LiH₂⁴⁺ as a scalene triangle: a lower bound from the local energy, built term by term

An electron moves around these fixed nuclei, with positions (x, y, z) in bohr:
  1: charge 3 at (−0.04, 0.01, 0)
  2: charge 1 at (0.36, −0.3, 0)
  3: charge 1 at (0.58, 0.08, 0)
E is the ground-state energy. In atomic units, without the constant repulsion between the nuclei, H = −∇²/2 + V, where V is the sum over the nuclei of −(charge)/(distance from the nucleus). Write Δ for ∇².
A variational calculation with many Gaussians gives E ≈ −8.077 (computed). The task is to prove a lower bound without a basis set.

Terms that are alike share a coefficient, and are written as sums:
  Σ is over all the nuclei
  Σ_A is over nucleus 1
  Σ_B is over nucleus 2
  Σ_C is over nucleus 3
  Σ_K is over the pair (2, 3), 0.44 apart
  Σ_L is over the pair (1, 2), 0.51 apart
  Σ_M is over the pair (1, 3), 0.62 apart
  Σ_T is over the triple (1, 2, 3)
Inside a sum, a, b and d are the electron's distances from the first, second and third nucleus. So |∇a| = 1 and Δa = 2/a, and c = ∇a·∇b is the cosine of the angle between the directions to the two nuclei. Also r² = x² + y² + z².

The local energy of φ = exp(−S) is
  W = Hφ/φ = V + ΔS/2 − |∇S|²/2.
For any state ψ, integration by parts gives ⟨ψ|H − W|ψ⟩ = ∫|∇ψ − ψ∇φ/φ|²/2 ≥ 0, so E ≥ inf W (Barta's inequality). Here S must be finite inside the region. It may have cusps, but no kink across a surface, which would add a delta function to W. W is concave in the coefficients of S, so optimizing them is a convex problem with one constraint for each configuration, and only a few constraints are active. Adding a multiple of f to S changes W at the rate Δf/2 − ∇S·∇f. It can raise the best bound by at most its coefficient times the sum of these rates, weighted by the active constraints' Lagrange multipliers. Limits are for ε → 0⁺. Where W diverges, the constraint is that its leading coefficient is not negative, and the rates are those of that coefficient. The rates use the printed coefficients. Multipliers and optimized values are only computed. The multipliers add up to 1, apart from those where W diverges, and negligible ones are left out. “Proved” means that W ≥ the bound was verified for all configurations by interval arithmetic on boxes, with 1/r as a coordinate far away, and with each pole bounded through its coefficient. Proved bounds are rounded down, and the gaps and their percentages come from the bounds and E as printed.

Start with S = α Σ_A(a) + β Σ_B(a) + γ Σ_C(a), a product of orbitals on all the nuclei. W's poles at the nuclei must not be negative, so α ≥ 3, β ≥ 1 and γ ≥ 1. But far away all the ∇a are parallel, so |∇S|² tends to at least 25, and the best bound is only −25/2. S needs each cusp only near its own nucleus.

Each new term comes from a scan of simple ones, with additive constants sized from the variational calculation. Every candidate in turn is added, with all the coefficients roughly optimized, and one is picked by how close its bound comes to the computed E, with a penalty for a long formula. The other candidates shown are sampled afterwards, favouring those that gain, but leaving out any that beat it or nearly tie. Pairs of the candidates shown are tried too, though some may be skipped. A pair is kept only if it looks clearly better than those tried that include the term picked and have no tiny coefficient. The search also tries dropping a term that it added earlier. These tries are reported only when they are adopted.

Round 1. About 290 candidates are tried for a term δf, including these:
  f = Σ_L((a − b)²), Δf = Σ_L(12 − 4a/b − 4b/a − 4c).
  f = ln(Σ(1/(1 + a²))), for which, with m for the sum, ∇m = Σ((−2a/(1 + a²)²)∇a), Δm = Σ(8a²/(1 + a²)³ − 6/(1 + a²)²) and Δf = Δm/m − |∇m|²/m².
  f = ln(10 Σ_A(exp(−1.5a)) + Σ_B(exp(−1.5a)) + Σ_C(exp(−1.5a))).
  f = Σ_M(ln(a + b)), Δf = Σ_M(2/(a(a + b)) + 2/(b(a + b)) − 2(1 + c)/(a + b)²).
With all the coefficients optimized again:
  f | best δ | bound
  Σ_L((a − b)²) | −0.52 | −9.93
  ln(Σ(1/(1 + a²))) | no gain (meaning under about 1% of what is left to gain)
  ln(10 Σ_A(exp(−1.5a)) + Σ_B(exp(−1.5a)) + Σ_C(exp(−1.5a))) | −4.0 | −8.30
  Σ_M(ln(a + b)) | 0.091 | −12.08
Keep ln(10 Σ_A(exp(−1.5a)) + Σ_B(exp(−1.5a)) + Σ_C(exp(−1.5a))), so that S = α Σ_A(a) + β Σ_B(a) + γ Σ_C(a) + δ ln(10 Σ_A(exp(−1.5a)) + Σ_B(exp(−1.5a)) + Σ_C(exp(−1.5a))).
With δ = −4, γ = 0.04, β = 0.12 and α = −2.45, E ≥ −8.3 is proved, which leaves a gap of 0.22 to the computed E.
At the optimum, the active constraints are:
  (1) (0.3, −0.14, 0.32), 0.36 from nucleus 2: multiplier 0.59
  (2) (−0.14, 0.17, 0), 0.19 from nucleus 1: multiplier 0.34
  (3) (0.28, −0.49, 0), 0.21 from nucleus 2: multiplier 0.07

Round 2. About 270 candidates are tried for a term ηf, including these:
  f = ln(Σ(exp(−4a))), for which, with m for the sum, ∇m = Σ((−4 exp(−4a))∇a), Δm = Σ((16 − 8/a) exp(−4a)) and Δf = Δm/m − |∇m|²/m².
  f = Σ_L((a − b)²/(a + b)²), Δf = Σ_L(4(a − b)/(a(a + b)²) − 4(a − b)/(b(a + b)²) + 4(1 − c)/(a + b)² − 4(a − b)²/(a(a + b)³) − 4(a − b)²/(b(a + b)³) + 12(1 + c)(a − b)²/(a + b)⁴).
  f = Σ_L(ln(a + b)), Δf = Σ_L(2/(a(a + b)) + 2/(b(a + b)) − 2(1 + c)/(a + b)²).
  f = Σ_C(a²/(1 + a)), Δf = Σ_C(6/(1 + a) − 6a/(1 + a)² + 2a²/(1 + a)³).
  f = y²/(0.05 + r²)², Δf = 2/(0.05 + r²)² − 28y²/(0.05 + r²)³ + 24r²y²/(0.05 + r²)⁴.
  f = ln(Σ(1/(0.2 + a)⁴)), for which, with m for the sum, ∇m = Σ((−4/(0.2 + a)⁵)∇a), Δm = Σ(20/(0.2 + a)⁶ − 8/(a(0.2 + a)⁵)) and Δf = Δm/m − |∇m|²/m².
  f = Σ_K(1/(a + b)), Δf = Σ_K(−2/(a(a + b)²) − 2/(b(a + b)²) + 4(1 + c)/(a + b)³).
With all the coefficients optimized again:
  f | rates at (1), (2), (3) | weighted sum | best η | bound
  ln(Σ(exp(−4a))) | 1.5, −3.6, −3.9 | −0.61 | −0.049 | −8.283
  Σ_L((a − b)²/(a + b)²) | 1.5, 0.41, 0.13 | 1.0 | 0.010 | −8.288
  Σ_L(ln(a + b)) | −1.5, −3.0, −1.5 | −2.0 | −0.049 | −8.204
  Σ_C(a²/(1 + a)) | 0.73, −0.56, −0.41 | 0.21 | 0.24 | −8.261
  y²/(0.05 + r²)² | 13, −150, 0.37 | −43 | no gain
  ln(Σ(1/(0.2 + a)⁴)) | 9.5, −1.9, −4.5 | 4.6 | 0.0060 | −8.275
  Σ_K(1/(a + b)) | 2.5, 2.9, 4.9 | 2.8 | 0.011 | −8.270
Keep Σ_L(ln(a + b)), so that S = α Σ_A(a) + β Σ_B(a) + γ Σ_C(a) + δ ln(10 Σ_A(exp(−1.5a)) + Σ_B(exp(−1.5a)) + Σ_C(exp(−1.5a))) + η Σ_L(ln(a + b)).
With η = −0.05, δ = −3.9, γ = 0.04, β = 0.19 and α = −2.27, E ≥ −8.207 is proved, which leaves a gap of 0.13.
At the optimum, the active constraints are:
  (1) (−0.12, 0.26, 0), 0.26 from nucleus 1: multiplier 0.55
  (2) (0.32, 0.15, 0.35), 0.44 from nucleus 3: multiplier 0.29
  (3) (0.24, −0.25, 0), 0.13 from nucleus 2: multiplier 0.16

Round 3. About 270 candidates are tried for a term ζf, including these:
  f = ln(Σ_A(exp(−3a)) + Σ_B(exp(−3a)) + 0.7 Σ_C(exp(−3a))).
  f = Σ_K(1/(0.2 + ab)), Δf = Σ_K(−2a/(b(0.2 + ab)²) − 2b/(a(0.2 + ab)²) − 2c/(0.2 + ab)² + 2a²/(0.2 + ab)³ + 2b²/(0.2 + ab)³ + 4abc/(0.2 + ab)³).
  f = Σ_M(ln(a + b)).
  f = Σ_L((a − b)²/(a + b)²).
  f = ln(Σ(1/(1 + a²))).
With all the coefficients optimized again:
  f | rates at (1), (2), (3) | weighted sum | best ζ | bound
  ln(Σ_A(exp(−3a)) + Σ_B(exp(−3a)) + 0.7 Σ_C(exp(−3a))) | 1.27, 2.59, −13.5 | −0.71 | −0.090 | −8.166
  Σ_K(1/(0.2 + ab)) | 7.3, 5.1, −54 | −3.1 | −0.0035 | −8.199
  Σ_M(ln(a + b)) | −2.2, −1.5, 1.6 | −1.4 | −0.037 | −8.163
  Σ_L((a − b)²/(a + b)²) | 1.3, 0.77, −9.6 | −0.60 | no gain
  ln(Σ(1/(1 + a²))) | 0.37, −0.10, −2.0 | −0.15 | −0.16 | −8.189
Keep Σ_M(ln(a + b)), so that S = α Σ_A(a) + β Σ_B(a) + γ Σ_C(a) + δ ln(10 Σ_A(exp(−1.5a)) + Σ_B(exp(−1.5a)) + Σ_C(exp(−1.5a))) + η Σ_L(ln(a + b)) + ζ Σ_M(ln(a + b)).
With ζ = −0.036, η = −0.046, δ = −4, γ = 0.079, β = 0.177 and α = −2.376, E ≥ −8.166 is proved, which leaves a gap of 0.089.
At the optimum, the active constraints are:
  (1) (0.04, 0.36, 0), 0.36 from nucleus 1: multiplier 0.41
  (2) (0.26, −0.58, 0), 0.30 from nucleus 2: multiplier 0.37
  (3) (0.28, 0.08, 0.38), 0.48 from nucleus 3: multiplier 0.11
  (4) (0.22, −0.1, 0), 0.24 from nucleus 2: multiplier 0.11
  (5) (ε − 0.04, 0.01, 0), on nucleus 1: εW → α − 1.38δ + 1.98η + 1.6ζ − 3 (to three digits), multiplier 0.77

Round 4. About 270 candidates are tried for a term κf, including these:
  f = ln(Σ_A(exp(−2.5a)) + 2 Σ_B(exp(−2.5a)) + Σ_C(exp(−2.5a))).
  f = ln(Σ_A(exp(−2.5a)) + Σ_B(exp(−2.5a)) + 0.5 Σ_C(exp(−2.5a))).
  f = Σ_T(ln(a + b + d)).
  f = ln(Σ(1/(0.1 + a²))), for which, with m for the sum, ∇m = Σ((−2a/(0.1 + a²)²)∇a), Δm = Σ(8a²/(0.1 + a²)³ − 6/(0.1 + a²)²) and Δf = Δm/m − |∇m|²/m².
  f = Σ_K(a/(a + b)), Δf = Σ_K(2/(a(a + b)) − 2(2 + c)/(a + b)² − 2a/(b(a + b)²) + 4a(1 + c)/(a + b)³).
With all the coefficients optimized again:
  f | rates at (1), (2), (3), (4), (5) | weighted sum | best κ | bound
  ln(Σ_A(exp(−2.5a)) + 2 Σ_B(exp(−2.5a)) + Σ_C(exp(−2.5a))) | 2.6, 0.69, 1.8, −7.9, −1.4 | −0.43 | −0.076 | −8.145
  ln(Σ_A(exp(−2.5a)) + Σ_B(exp(−2.5a)) + 0.5 Σ_C(exp(−2.5a))) | 2.4, 1.3, 2.2, −6.3, −1.8 | −0.37 | −0.14 | −8.134
  Σ_T(ln(a + b + d)) | −2.34, −2.99, −1.80, 11.6, 0.885 | −0.31 | −0.0066 | −8.162
  ln(Σ(1/(0.1 + a²))) | 3.5, 1.5, 3.5, −7.5, 0 | 1.6 | 0.0054 | −8.159
  Σ_K(a/(a + b)) | −0.53, −0.14, −0.45, 2.6, 0 | −0.033 | no gain
Keep ln(Σ_A(exp(−2.5a)) + Σ_B(exp(−2.5a)) + 0.5 Σ_C(exp(−2.5a))), so that S = α Σ_A(a) + β Σ_B(a) + γ Σ_C(a) + δ ln(10 Σ_A(exp(−1.5a)) + Σ_B(exp(−1.5a)) + Σ_C(exp(−1.5a))) + η Σ_L(ln(a + b)) + ζ Σ_M(ln(a + b)) + κ ln(Σ_A(exp(−2.5a)) + Σ_B(exp(−2.5a)) + 0.5 Σ_C(exp(−2.5a))).
With κ = −0.15, ζ = −0.04, η = −0.04, δ = −2.95, γ = 0.123, β = 0.143 and α = −1.2, E ≥ −8.136 is proved, which leaves a gap of 0.059.
At the optimum, the active constraints are:
  (1) (0.03, 0.09, 0.36), 0.38 from nucleus 1: multiplier 0.33
  (2) (0.37, −0.04, 0.4), 0.47 from nucleus 3: multiplier 0.31
  (3) (0.45, −0.57, 0), 0.28 from nucleus 2: multiplier 0.25
  (4) (0.03, −0.02, 0), 0.076 from nucleus 1: multiplier 0.09
  (5) (−0.27, 0.02, 0), 0.23 from nucleus 1: multiplier 0.02
  (6) (ε − 0.04, 0.01, 0), on nucleus 1: εW → α − 1.38δ + 1.98η + 1.6ζ − 1.8κ − 3 (to three digits), multiplier 0.2

Round 5. About 250 candidates are tried for a term νf, including these:
  f = Σ_B(ln(0.5 + a²)), Δf = Σ_B(6/(0.5 + a²) − 4a²/(0.5 + a²)²).
  f = Σ_C(√(0.2 + a²)), Δf = Σ_C(3/√(0.2 + a²) − a²/((0.2 + a²)√(0.2 + a²))).
  f = xy/√(0.5 + r²), Δf = 3r²xy/((0.5 + r²)²√(0.5 + r²)) − 7xy/((0.5 + r²)√(0.5 + r²)).
  f = Σ_L(1/(a + b)), Δf = Σ_L(−2/(a(a + b)²) − 2/(b(a + b)²) + 4(1 + c)/(a + b)³).
With all the coefficients optimized again:
  f | rates at (1), (2), (3), (4), (5), (6) | weighted sum | best ν | bound
  Σ_B(ln(0.5 + a²)) | −1.1, 0.16, 1.2, 6.3, −2.8, 0 | 0.50 | 0.022 | −8.125
  Σ_C(√(0.2 + a²)) | −0.046, 0.68, −0.86, 3.1, −2.1, 0 | 0.22 | 0.057 | −8.127
  xy/√(0.5 + r²) | −0.038, 0.089, 2.4, 0.10, 0.23, 0 | 0.63 | 0.0080 | −8.132
  Σ_L(1/(a + b)) | 4.6, 4.0, 5.4, −59, 6.1, −3.9 | −1.9 | −0.018 | −8.116
Keep Σ_L(1/(a + b)), so that S = α Σ_A(a) + β Σ_B(a) + γ Σ_C(a) + δ ln(10 Σ_A(exp(−1.5a)) + Σ_B(exp(−1.5a)) + Σ_C(exp(−1.5a))) + η Σ_L(ln(a + b)) + ζ Σ_M(ln(a + b)) + κ ln(Σ_A(exp(−2.5a)) + Σ_B(exp(−2.5a)) + 0.5 Σ_C(exp(−2.5a))) + ν Σ_L(1/(a + b)).
With ν = −0.02, κ = −0.11, ζ = −0.036, η = −0.1, δ = −3.2, γ = 0.117, β = 0.188 and α = −1.4368, E ≥ −8.118 is proved, which leaves a gap of 0.041.

In all, S = −1.4368 Σ_A(a) + 0.188 Σ_B(a) + 0.117 Σ_C(a) − 3.2 ln(10 Σ_A(exp(−1.5a)) + Σ_B(exp(−1.5a)) + Σ_C(exp(−1.5a))) − 0.1 Σ_L(ln(a + b)) − 0.036 Σ_M(ln(a + b)) − 0.11 ln(Σ_A(exp(−2.5a)) + Σ_B(exp(−2.5a)) + 0.5 Σ_C(exp(−2.5a))) − 0.02 Σ_L(1/(a + b))
gives E ≥ −8.118. The gap is 0.51% of the binding energy, −E.